A donor off centre in a square quantum well

An electron between hard walls at z = 0 and 1.5 has H = ½p² − 1/r, with r measured from z = 0.1875 on the axis, in effective atomic units. In the continuum, enclose E, the lowest level with L_z = 0, measured from (2/9)π².

Bounds are rounded outwards (lower ones down, upper ones up), with the costs Δ rounded down, and θ and the lowest K up. Percentages come from the printed bounds, and the one after “at most” is rounded up.

With ρ the distance in the plane, 1/r ≤ 1/ρ gives the two-dimensional level n = 1/2, E ≥ −2.

Subband n is sin(nπz/1.5). The next six subbands, 2, 3, 4, 5, 6 and 7, cost 3, 8, 15, 24, 35 and 48 times (2/9)π² more than the lowest, or at least Δ = 6.57, 17.5, 32.8, 52.6, 76.7 and 105. Hydrogen's ground state gives ⟨1/r⟩ ≤ √(2⟨K⟩) for the whole kinetic energy K. The ratio of that bound to K's excess over the threshold falls as K grows. So in the higher subbands it is greatest at their lowest K, about 8.78, where it's √17.56/6.57 ≤ θ = 0.64. So 0.36Δ is left after the attraction. Let V(ρ) be the elements of 1/r from the lowest subband, with V₁ the diagonal one. Keeping that subband alone, the planar well of depth V₁ bounds E from above. Completing a square with each higher subband's remaining cost gives the deeper well W = V₁ + ΣV²/(0.36Δ), which bounds it from below. The table shows three of the V. Its W sums five, unrounded, and charges the rest of the variance to the sixth Δ.
ρ | 1/ρ | V₁ | V to 2 | V to 3 | V to 4 | variance of 1/r | W | 0.46/ρ + 0.492
0.06 | 16.7 | 2.61 | 1.8 | 1.3 | 0.89 | 6.5 | 4.36 | 8.16
0.09 | 11.1 | 2.43 | 1.5 | 0.93 | 0.57 | 3.7 | 3.57 | 5.60
0.1 | 10.0 | 2.37 | 1.4 | 0.85 | 0.50 | 3.2 | 3.38 | 5.09
0.2 | 5.00 | 2.00 | 0.91 | 0.36 | 0.14 | 0.99 | 2.37 | 2.79
0.3 | 3.33 | 1.73 | 0.62 | 0.16 | 0.040 | 0.42 | 1.90 | 2.03
0.5 | 2.00 | 1.36 | 0.33 | 0.028 | 4.9e-5 | 0.11 | 1.41 | 1.41
0.8 | 1.25 | 1.02 | 0.14 | −0.0084 | −5.0e-4 | 0.021 | 1.03 | 1.07
1 | 1.00 | 0.863 | 0.090 | −0.010 | 6.6e-4 | 0.0082 | 0.867 | 0.952
2 | 0.500 | 0.478 | 0.016 | −0.0036 | 7.9e-4 | 2.7e-4 | 0.478 | 0.722
3 | 0.333 | 0.326 | 0.0052 | −0.0013 | 3.4e-4 | 2.9e-5 | 0.326 | 0.645
The last column is proved to exceed W, so E ≥ −0.492 − 0.46²/(2·0.5²) ≥ −0.916. The mean squared separation along z is 2.25·(43/192 − 0.5/π²) ≈ 0.390, so far out V₁ ≈ 1/ρ − 0.195/ρ³.

Fine staircases put V₁'s level between −0.6482 and −0.6446, so E ≤ −0.6446. All the V² add up to the variance of 1/r in the lowest subband, so W's sum can stop after a few terms, with the remainder charged to the next Δ:
terms | next Δ | lower | gap/binding | seconds
0 | 6.57 | −0.7355 | 14% | 0.8
1 | 17.5 | −0.7139 | 11% | 0.8
2 | 32.8 | −0.7108 | 10% | 0.7
3 | 52.6 | −0.7099 | 10% | 0.7
5 | 105 | −0.7094 | 10% | 0.7
So one subband misses at most 11% of the binding energy, which is taken at the upper bound. The staircases' own error is 5.6% of the last gap.

The one-subband state has ⟨ρ⟩ ≈ 1.17 and ⟨V₁⟩ ≈ 0.947, and ⟨V²⟩/Δ is 0.11/6.57 ≈ 0.017 for 2, 0.026/17.5 ≈ 0.0015 for 3, 0.011/32.8 ≈ 3.4e-4 for 4, 0.0039/52.6 ≈ 7.4e-5 for 5 and 0.0010/76.7 ≈ 1.3e-5 for 6 (uncertified).

Scaling the whole geometry, with each E measured from its own subband:
width | θ | lower | upper | gap/binding
0.45 | 0.2 | −1.11182 | −1.10293 | 0.81%
0.9 | 0.39 | −0.8529 | −0.8303 | 2.7%
1.2 | 0.52 | −0.7614 | −0.7232 | 5.3%
1.5 | 0.64 | −0.7094 | −0.6446 | 10%
1.8 | over 0.75 | not tried | – | –